Local-energy lower bounds in the M = 0⁻ sector of charges −3, −2, +4 with masses 1, 1, ∞ in a plane

Particles 1, 2 and 3 have charges −3, −2, +4 and masses 1, 1, ∞, and move in a continuous plane, with 1/r potentials. With ħ = 1,
H = p₁²/2 + p₂²/2 − 12/r₁ − 8/r₂ + 6/r₁₂,
where r₁ and r₂ are measured from particle 3.
The M = 0⁻ sector has angular momentum 0 and odd parity under reflection. It has no s orbitals, so its continuum starts at E∞ = −32, the 2p energy of the pair (1, 3). Bound the bottom E₁ of its spectrum from below without knowing any higher level, with gaps relative to the binding energy B = E∞ − E₁.

Bounds and the final range are rounded outwards (lower ends down, upper ends up). Gaps come from the printed numbers.

Barta's inequality. Every function of the sector is A times a function of r₁, r₂, r₁₂, with A = x₁y₂ − y₁x₂. Take φ = N exp(−S) with N = A, which needn't be normalizable. Writing ψ = φf gives ⟨H⟩ = ∫ |φ|² Σᵢ|∇ᵢf|²/(2mᵢ) + ⟨Hφ/φ⟩, so E₁ is at least the infimum of the local energy Hφ/φ = V + Σᵢ(ΔᵢS − |∇ᵢS|² + 2∇ᵢS·∇ᵢN/N)/(2mᵢ), as the kinetic energy annihilates N. The poles of the potential V cancel if S's slope in each distance is exactly that pair's reduced mass times its attraction, divided by ½ (in a plane) plus the order of N's zero where that pair meets, here 1 × 12/1.5, 1 × 8/1.5 and −0.5 × 6/1.5. That gives S₀ = 8r₁ + (16/3)r₂ − 2r₁₂ and, with θᵢ the angle at particle i,
Hφ/φ = −452/9 + 16 cos θ₁ + (32/3) cos θ₂.
This is least on a straight line, since a stationary triangle would need all three cosines' coefficients to share a strict sign. With particle 1, 2 or 3 in the middle it is −500/9, −404/9 or −212/9, so E₁ ≥ −500/9. Dropping the repulsion gives −416/9, which is better. From above, 126 Hylleraas terms give E₁ ≤ −33.3806, which sets the scale B ≈ 1.381.

Cubic corrections. Take S = S₀ + P/(ℓ² + r₁² + r₂²) with ℓ = 0.3, where the cubic P leaves those slopes unchanged wherever two particles meet. Hφ/φ is concave in P, so the best P solves a convex problem. Its terms were dropped one at a time, always the one least missed on a sample of triangles. The table admits them in the reverse order, and gives the best bound so far:
term added | E₁ ≥ | gap/B
r₂(r₁² − r₁₂²) | −500/9 | 16
r₁² | −52.2 | 14
r₁³ | −51.5 | 13
[r₁r₂(r₁ + r₂ − r₁₂) + r₁₂(r₁² + r₂²)/2] | −47.2 | 10
r₁(r₂² − r₁₂²) | −43.37 | 7.2
r₁₂³ | −42.83 | 6.8
r₂³ | −39.77 | 4.6
r₂² | −36.99 | 2.6
r₁₂² | −36.99 | 2.6
r₁₂(r₁² − r₂²) | −36.99 | 2.6
With all the terms, ℓ = 0.09 gives −38.07, ℓ = 0.8 gives −37.65 and ℓ = 2 gives −41.55.

Certificates. Clearing denominators turns Hφ/φ − E into a polynomial of degree 11, and its Bernstein coefficients are checked to be nonnegative on boxes of size and shape that cover all triangles, however large. With P's coefficients rounded, which can cost a little,
P = 0.31r₁² − 0.97r₁³ − 1.1r₂(r₁² − r₁₂²) + 0.6[r₁r₂(r₁ + r₂ − r₁₂) + r₁₂(r₁² + r₂²)/2] proves E₁ ≥ −47.5;
P = 0.732r₁² − 3.52r₁³ − 2.11r₂³ − 1.05r₁₂³ − 2.03r₁(r₂² − r₁₂²) − 1.81r₂(r₁² − r₁₂²) + 2.37[r₁r₂(r₁ + r₂ − r₁₂) + r₁₂(r₁² + r₂²)/2] proves E₁ ≥ −39.86;
P = 0.731r₁² + 0.616r₂² − 2.67r₁³ − 2.04r₂³ − 0.724r₁₂³ − 1.18r₁(r₂² − r₁₂²) − 1.71r₂(r₁² − r₁₂²) + 1.33[r₁r₂(r₁ + r₂ − r₁₂) + r₁₂(r₁² + r₂²)/2] proves E₁ ≥ −37.09. On a few triangles, the local energy of S₀ compares as follows with that for the last P, whose three parts use the unrounded slopes:
r₁, r₂, r₁₂ | Hφ/φ for S₀ | S's three slopes | V | terms linear in S | quadratic term | Hφ/φ
0.1, 0.2, 0.3 | −23.6 | 8.51, 6.00, −1.38 | −140.0 | 157.0 | −36.1 | −19.1
0.1, 0.5, 0.6 | −23.6 | 8.22, 4.09, −0.594 | −126.0 | 131.2 | −35.2 | −30.0
0.2, 0.1, 0.1 | −44.9 | 7.58, 5.59, −1.53 | −80.00 | 92.07 | −43.62 | −31.55
0.2, 0.3, 0.4 | −29.9 | 7.66, 4.98, −0.826 | −71.67 | 70.02 | −34.50 | −36.15
0.2, 1, 1 | −38.2 | 8.00, 3.12, −0.101 | −62.0 | 63.4 | −36.5 | −35.1
0.4, 0.5, 0.1 | −55.6 | 6.88, 4.19, −1.50 | 14.0 | −6.1 | −38.7 | −30.8
0.5, 0.2, 0.4 | −38.8 | 5.61, 5.56, −0.795 | −49.00 | 50.48 | −29.04 | −27.56
0.6, 0.8, 1 | −32.1 | 6.38, 3.97, −0.159 | −24.0 | 19.8 | −27.2 | −31.4

What holds the cubic bound down at ℓ = 0.3. The dual optimum (uncertified) is a distribution over the triangles where Hφ/φ is least. Each row merges nearby triangles and shows the heaviest:
weight | r₁, r₂, r₁₂
55% | 0.245, 0.408, 0.544
12% | infinitely large, as ≈ 0 : 1.00 : 1.00 (flat)
12% | infinitely large, as 0.11 : 0.95 : 1.00
9% | infinitely large, as 1.00 : 1.00 : ≈ 0 (flat)
7% | 0.174, 0.174, ≈ 0 (flat)
3% | ≈ 0, 0.480, 0.480 (flat)
2% | all others

Higher degrees. Take S = S₀ + P/(ℓ² + r₁² + r₂²)ⁿ, with P of degree 2n + 1 and ℓ from a coarse scan:
n | coefficients | ℓ | E₁ ≥ | gap/B | seconds
1 | 10 | 0.3 | −36.99 | 2.6 | 2
2 | 40 | 0.5 | −33.85 | 0.34 | 10
3 | 98 | 0.5 | −33.4478 | 0.049 | 50
So −33.4478 ≤ E₁ ≤ −33.3806. The binding energy lies between 1.3806 and 1.4478.